Particular solutions in a convex quadrilateral

The vertices are A(0, 0), B(7, 3), C(3, 7) and D(1, 3), anticlockwise. Enclose the lowest eigenvalues of the continuum −∇² with hard walls.

Bounds are rounded outwards (lower ones down, upper ones up), and the relative error ε is rounded up.

In polar coordinates about a corner, with θ = 0 on the next side and continuous across the polygon, write [ν] = J_ν(1.05r) sin νθ. If ν is a multiple of 180°/angle, this vanishes on both adjacent sides. The sum u of the terms below solves −∇²u = 1.05²u exactly, and is fitted to be small on the walls. Every fit starts from an accurate finite-element estimate of the level.

corner | angle | terms | r, θ at (3.5, 3.5) | value there
A | 48.37° | −0.1[3.722] | 4.950, 21.8° | −0.0400
B | 68.20° | 0.43[2.639] − 0.1[5.279] | 3.536, 36.9° | 0.1937
C | 71.57° | 0.96[2.515] + 0.55[5.030] | 3.536, 34.7° | 0.4425
D | 171.87° | 0.35[1.047] − 0.55[2.095] + 0.21[3.142] + 0.67[4.189] + 0.27[5.237] − 0.12[6.284] | 2.550, 119.7° | 0.4038

side | u at its midpoint, corner by corner | proved bound on its size along the side
AB | 0.0608 − 0.0576 = 0.0032 | 0.020
BC | 0.0046 + 0.0054 = 0.0100 | 0.016
CD | −0.0080 + 0.0081 = 0.0001 | 0.013
DA | −0.0213 + 0.0235 = 0.0022 | 0.011

On the disc of radius 1.8 about (3.5, 3.5), the angular mean of u is 1.000 J₀(1.05r), whose square integrates to 1.000²π×1.8²(J₀² + J₁²), with J₀ = 0.288 and J₁ = 0.581 at the rim. So ‖u‖ ≥ 2.06. Then ε = (wall maximum)√area/‖u‖ ≤ 0.020√21/2.06 ≤ 0.045, and Moler–Payne puts a level between 1.05²/(1 ± ε), in [1.055, 1.155]. It is λ₁, since finite elements prove λ₂ ≥ 2.27. Longer sums, with the wavenumber refitted, give:

terms | relative error ε | lower | upper | time
16 | 0.016 | 1.085 | 1.121 | 0.2 s
24 | 0.0018 | 1.1013 | 1.1054 | 0.2 s
32 | 0.00034 | 1.10297 | 1.10373 | 0.2 s
40 | 0.00012 | 1.10322 | 1.10349 | 0.3 s
48 | 2.0×10⁻⁵ | 1.103331 | 1.103376 | 0.3 s

With one corner left out and all 32 terms placed at the others, ε is 0.0074 without D (ν = 1.047), 0.00074 without A (ν = 3.722), 0.00032 without B (ν = 2.639) and 0.00025 without C (ν = 2.515).

Higher levels are enclosed in the same way, and numbered by finite-element bounds on their neighbours.

level | the one before ≤ | the next ≥ | ε, 48 terms | enclosure
2 | 1.11 | 2.84 | 1.6×10⁻⁵ | 2.295394 to 2.295469
3 | 2.30 | 3.82 | 5.5×10⁻⁵ | 2.87497 to 2.87530
4 | 2.88 | 4.71 | 6.7×10⁻⁶ | 3.880713 to 3.880766